A two-dimensional donor with Rashba coupling

In effective atomic units, H = ½p² + (σ_xp_y − σ_yp_x) − 1/r, with Pauli matrices σ. Enclose E, the lowest level with J_z = L_z + σ_z/2 = 1/2, in the 2D continuum.

Bounds are rounded outwards (lower ones down, upper ones up), and each ε up to which W ≥ 0 is proved is rounded down. Gaps and percentages come from the printed numbers.

Without the attraction, H₀ has the lowest band ½p² − √(p_y² + p_x²). Its minimum is at |p| = 1, where the energy is E₀ = −1²/2 = −0.5.

Absorbing the coupling into a matrix gauge field costs at most (1 + 1)/2, so the diamagnetic inequality gives E ≥ −2 − 1 = −3. Giving 0.33p² to the attraction puts its lowest level in this sector, n = 1/2, at −2/0.66. Then the band of H₀ − 0.33p² starts at −1²/0.68 = −25/17. Together, E ≥ −4.501. From above, the trial function e^(−λr) with n, m, spin = 1/2, 0, ↑ has ⟨H⟩ = 0.5λ² − 2λ, and λ = 2 gives E ≤ −2.

To prove E ≥ ε, show that H − ε has no negative eigenvalue. For a share t of the kinetic energy, write H − ε = [t(p² + λ²)/2 − 1/r] + W. The bracket is diagonal in the Sturmians, which are Coulomb functions with the common exponent λ and ⟨1/r⟩ = 1. Its entries are tλn − 1, with n = radial nodes + |m| + ½, so only the first few are negative. If W ≥ 0, then W ≥ WP(PWP)⁻¹PW for any projector P (Aronszajn), and with P on a few Sturmians that leaves a finite matrix. For one function φ, with w = ⟨s, Wφ⟩ on each Sturmian s, the determinant changes sign, so that one negative eigenvalue is lifted, if ⟨φ, Wφ⟩ + Σw²/(tλn − 1) < 0. Sturmians left out of a table have w = 0.

Take t = 0.58, λ = 2.5 and ε = −3.04. Then the band of H₀ − 0.29p² starts at −1²/0.84 = −25/21. That is at least ε + tλ²/2 = −1.2275, so W ≥ 0. For the single Sturmian φ with n, m, spin = 1/2, 0, ↑,
  Wφ = [0.525/r − 0.085 + (σ_xp_y − σ_yp_x)]φ.
The table has each operator's element between s and φ at λ = 1. By scaling, w is their sum with the weights −0.085/2.5 = −0.034 and 1, plus 0.525 for s = φ.
s (n, m, spin) | overlap | σ_xp_y − σ_yp_x | w | tλn − 1 | w²/(tλn − 1)
1/2, 0, ↑ | 1/2 | 0 | 0.5080 | −0.275 | −0.9384
3/2, 0, ↑ | −1/2 | 0 | 0.01700 | 1.175 | 2.5e-4
3/2, 1, ↓ | 0 | √2/2 | 0.7071 | 1.175 | 0.4255
The last column and ⟨φ, Wφ⟩ = 0.5080 add up to −0.0047 < 0. That lifts the bracket's only negative entry, so E ≥ −3.04.

A mixture φ = Σ c·s does better, at t = 0.55, λ = 2.5 and ε = −2.9. Then the band of H₀ − 0.275p² starts at −1²/0.9 = −10/9. That covers ε + tλ²/2 = −1.18125. With ⟨X⟩ for ⟨s, Xφ⟩ at λ = 2.5,
  w = ⟨s, Wφ⟩ = 1.125·n·c − 0.225⟨1⟩ + ⟨σ_xp_y − σ_yp_x⟩.
s (n, m, spin) | c | ⟨1⟩ | ⟨σ_xp_y − σ_yp_x⟩ | w | tλn − 1 | w²/(tλn − 1)
1/2, 0, ↑ | 20 | 4.0000 | −4.2426 | 6.1074 | −0.3125 | −119.36
3/2, 0, ↑ | 0 | −3.6000 | 0 | 0.81000 | 1.0625 | 0.618
3/2, 1, ↓ | −6 | −3.60000 | 14.8492 | 5.5342 | 1.0625 | 28.826
5/2, 0, ↑ | −1 | −1.0000 | 4.2426 | 1.6551 | 2.4375 | 1.1238
5/2, 1, ↓ | 0 | 2.0785 | 0 | −0.46766 | 2.4375 | 0.0897
7/2, 0, ↑ | 0 | 0.60000 | 0 | −0.13500 | 3.8125 | 0.00478
7/2, 1, ↓ | 0 | 0 | −1.7321 | −1.7321 | 3.8125 | 0.787
Here Σ cw = 87.29 and the last column sums to −87.91. Their total is negative, so E ≥ −2.9.

Now P takes all Sturmians with n ≤ N. The upper bound is Rayleigh–Ritz's in the same shells, with its own λ, and both are checked in interval arithmetic.
N | functions | λ | t | lower | upper | gap/binding | seconds, given λ
1/2 | 1 | 2.5 | 0.58 | −3.04 | −2.00 | 0.44 | 0.007
3/2 | 3 | 2.4 | 0.585 | −2.894 | −2.849 | 0.019 | 0.009
5/2 | 5 | 2.4 | 0.583 | −2.88351 | −2.8800 | 0.0015 | 0.01
9/2 | 9 | 2.4 | 0.583 | −2.8828566 | −2.8828449 | 4.9e-6 | 0.009
13/2 | 13 | 2.4 | 0.58 | −2.882854402 | −2.882854365 | 1.6e-8 | 0.008
The binding energy obeys 2.382854365 ≤ E₀ − E ≤ 2.382854402, and relative gaps use its lower end. The earlier lower bounds fall short of the best upper one by 4.9% (diamagnetic inequality), 68% (shared kinetic energy), 6.6% (one-function projection) and 0.72% (mixture).

Perturbation theory from −2 adds −1 (|m| = 1) at second order. Its total, −3.000, is below the best lower bound by 4.9% of the binding energy.

At N = 5/2 and λ = 2.4, a small t leaves more Sturmians with tλn < 1, and a large t makes W ≥ 0 fail sooner:
t | 1/(tλ) | W ≥ 0 is proved up to ε = | lower
0.06 | 6.94 | −0.705 | none found
0.1 | 4.17 | −0.844 | none found
0.3 | 1.39 | −1.579 | −2.8911
0.583 | 0.715 | −2.879 | −2.88351
0.79 | 0.527 | −4.657 | −4.66

The best Ritz function's moments (uncertified), with the first trial's in brackets, are ⟨1/r⟩ ≈ 4.15 (4.00), ⟨r⟩ ≈ 0.472 (0.500), ⟨σ_xp_y − σ_yp_x⟩ ≈ −1.61 (0) and ⟨σ_z⟩ ≈ 0.613 (1.00). The weights of abs(m) = 0 and 1 are 0.8065 and 0.1935.

Other levels, bounded the same way:
sector | level | lower | upper | level − E ≥ | ≤
J_z = 3/2 | 1 | −1.0812 | −1.0811 | 1.8016 | 1.8018
J_z = 5/2 | 1 | −0.8452 | −0.8451 | 2.0376 | 2.0378

Varying a factor on the coupling:
factor | E₀ | binding at least | at most
0.3 | −0.045 | 2.0435 | 2.0436
0.7 | −0.245 | 2.2105 | 2.2106
1 | −0.5 | 2.3828 | 2.3829
1.4 | −0.98 | 2.6391 | 2.6394